Exactly solvable pieces for the spin-5/2 Heisenberg model on a bond-depleted simple cubic lattice, J = (1, 1, 1, 1)

Spins 5/2 sit on an infinite simple cubic lattice with 1/9 of its bonds removed. Its 3D cell has six sites (A1, A2, B1 to B4), and B1(1,0,0) is B1 shifted by (1,0,0) cells. Each cell's 16 bonds form four symmetry classes:
class 1, J₁ = 1: A1–B1, A1–B1(1,0,0), A1–B4, A1–B4(1,0,0), A2–B2, A2–B2(1,0,0), A2–B3, A2–B3(1,0,0) (making one-dimensional strands)
class 2, J₂ = 1: B1–B4(0,0,1), B1–B4(−1,0,1), B2–B3(0,0,1), B2–B3(−1,0,1) (making chains)
class 3, J₃ = 1: B1–B2(0,−1,0), B3–B4 (making dimers)
class 4, J₄ = 1: A1–A2, A1–A2(0,−1,0) (making chains)
H = Σ J Sᵢ·Sⱼ counts each bond once, with ħ = 1. Bound the ground-state energy per site, e.

Decimal bounds are rounded outwards (lower ones down, upper ones up). Gaps and percentages come from the printed numbers.

Let cₖ be the mean of ⟨S·S⟩ over class k. The classes have 4/3, 2/3, 1/3 and 1/3 bonds per site, so e = (4/3)c₁ + (2/3)c₂ + (1/3)c₃ + (1/3)c₄. An operator inequality on a small piece, averaged over its symmetry copies, constrains c₁, c₂, c₃ and c₄ in any state. Minimizing e under such constraints gives a lower bound. A piece's sites are numbered as listed, and a sum of spins shares its letter with its quantum number.

Single bonds allow −35/4 ≤ c₁, c₂, c₃, c₄ ≤ 25/4, so e ≥ −70/3, with the optimum c = (−35/4, −35/4, −35/4, −35/4).

Stars.
(a) On the five-arm star {B1, A1, A1(−1,0,0), B2(0,−1,0), B4(0,0,1), B4(−1,0,1)}, K = S₂+…+S₆ and T = S₁+K give S₁·K = (1/2)T(T+1) − (1/2)K(K+1) − 35/8, with minimum −135/4 at (K, T) = (25/2, 10) (next −125/4 at (23/2, 9), then −115/4 at (21/2, 8)). Its bonds 1–2, 1–3 (class 1), 1–5, 1–6 (class 2) and 1–4 (class 3) give 2c₁ + 2c₂ + c₃ ≥ −135/4, which the last optimum's −175/4 violates.
(b) On the six-arm star {A1, A2, B1, B4, A2(0,−1,0), B1(1,0,0), B4(1,0,0)}, K = S₂+…+S₇ and T = S₁+K give S₁·K = (1/2)T(T+1) − (1/2)K(K+1) − 35/8, with minimum −40 at (K, T) = (15, 25/2) (next −75/2 at (14, 23/2), then −35 at (13, 21/2)). Its bonds 1–3, 1–4, 1–6, 1–7 (class 1) and 1–2, 1–5 (class 4) give 4c₁ + 2c₄ ≥ −40, which the last optimum's −105/2 violates.
By (a) and (b), e = (1/3)(2c₁ + 2c₂ + c₃) + (1/6)(4c₁ + 2c₄) ≥ −45/4 − 20/3 = −215/12, now at c = (−55/8, −25/4, −15/2, −25/4).

Complete multipartite pieces.
(c) On the square {A1, B3, A2, B4} (opposite corners first), K = S₁+S₂, L = S₃+S₄ and T = K+L give K·L = (1/2)T(T+1) − (1/2)L(L+1) − (1/2)K(K+1), with minimum −30 at (K, L, T) = (5, 5, 0) (next −29 at (5, 5, 1)). Its bonds 1–4, 2–3 (class 1), 2–4 (class 3) and 1–3 (class 4) give 2c₁ + c₃ + c₄ ≥ −30, which the last optimum's −55/2 satisfies.
They gain nothing, as c = (−55/8, −25/4, −15/2, −25/4) still satisfies all 3 inequalities kept for these pieces. The others are 4c₁ ≥ −30, from equal weights on the square {A1, A1(1,0,0), B1(1,0,0), B4(1,0,0)} (opposite corners first); and 2c₁ + 2c₂ ≥ −30, from equal weights on the square {A1, B4(0,0,1), B1, B1(1,0,0)} (opposite corners first).

Trial states give upper bounds.
Put A2, B1 and B4 down and A1, B2 and B3 up, reversing with each step along the third axis. Then 8 of 8, 4 of 4, 2 of 2 and 2 of 2 bonds are antiparallel, so c = (−25/4, −25/4, −25/4, −25/4) and e ≤ −50/3 < −16.6666.
On each antiparallel bond, with i up and j down, now apply exp(−2iθ SˣᵢSʸⱼ), and write s = sin θ, u = cos θ. These gates commute, and a partner of spin S shortens a site's mean spin by u^(2S). Summing 2S over a site's partners gives m = 30 (A1, A2) and 25 (B1, B2, B3, B4). With g = uᵐ⁻¹, a gated bond's ⟨S·S⟩ is multiplied by gᵢgⱼ + s(gᵢ + gⱼ):
  c₁ = −(25/4)u⁵³ − (25/4)su²⁴ − (25/4)su²⁹
  c₂ = −(25/4)u⁴⁸ − (25/2)su²⁴
  c₃ = −(25/4)u⁴⁸ − (25/2)su²⁴
  c₄ = −(25/4)u⁵⁸ − (25/2)su²⁹
At s = 0.04, c ≈ (−6.47984, −6.50485, −6.50485, −6.45493) and e ≤ −17.2962.

Each row keeps the pieces above it, except in the last column. Gaps run from the exact fractions above to the −17.2962 of the gated state, relative to its magnitude.
pieces added | inequalities kept for these pieces (the strongest for each left side) | e ≥ | gap | e ≥ from these and single bonds
single bonds | 8 | −23.3334 | 35% | −23.3334
stars | 18 | −17.9167 | 3.6% | −17.9167
complete multipartite pieces | 3 | −17.9167 | 3.6% | −20.0000
The last column also rests on:
  for complete multipartite pieces, e = (1/3)(2c₁ + c₃ + c₄) + (1/3)(2c₁ + 2c₂) ≥ −10 − 10 = −20
Of the inequalities kept in all rows together, 16 aren't printed above, as no bound in the table needs them.

So −17.9167 ≤ e ≤ −17.2962. The gated state leaves slack 1.2758 in (a) and 1.1708 in (b). Multiplied by 1/3 and 1/6, that is 69% and 31% of the gap of 0.6205. With e ≤ −17.2962, single bonds and the lettered inequalities force c₁ ≤ −4.694; c₂ ≤ −2.819; c₃ ≤ 3.112; c₄ ≤ −0.638.

Varying J₂ alone also uses:
  2c₁ + c₃ ≥ −85/4, from equal weights on the three-arm star {B1, A1, A1(−1,0,0), B2(0,−1,0)}
  2c₁ + 2c₄ ≥ −55/2, from equal weights on the four-arm star {A1, A2, B1, B4, A2(0,−1,0)}
  2c₁ + 2c₂ ≥ −55/2, from equal weights on the four-arm star {B1, A1, A1(−1,0,0), B4(0,0,1), B4(−1,0,1)}
  c₁ + 2c₂ + c₃ ≥ −55/2, from equal weights on the four-arm star {B1, A1, B2(0,−1,0), B4(0,0,1), B4(−1,0,1)}
The bound is then a broken line:
J₂ | optimal c | e ≥
0 to 1 | (−55/8, −25/4, −15/2, −25/4) | −55/4 − (25/6)J₂
1 to 2 | (−25/4, −15/2, −25/4, −15/2) | −155/12 − 5J₂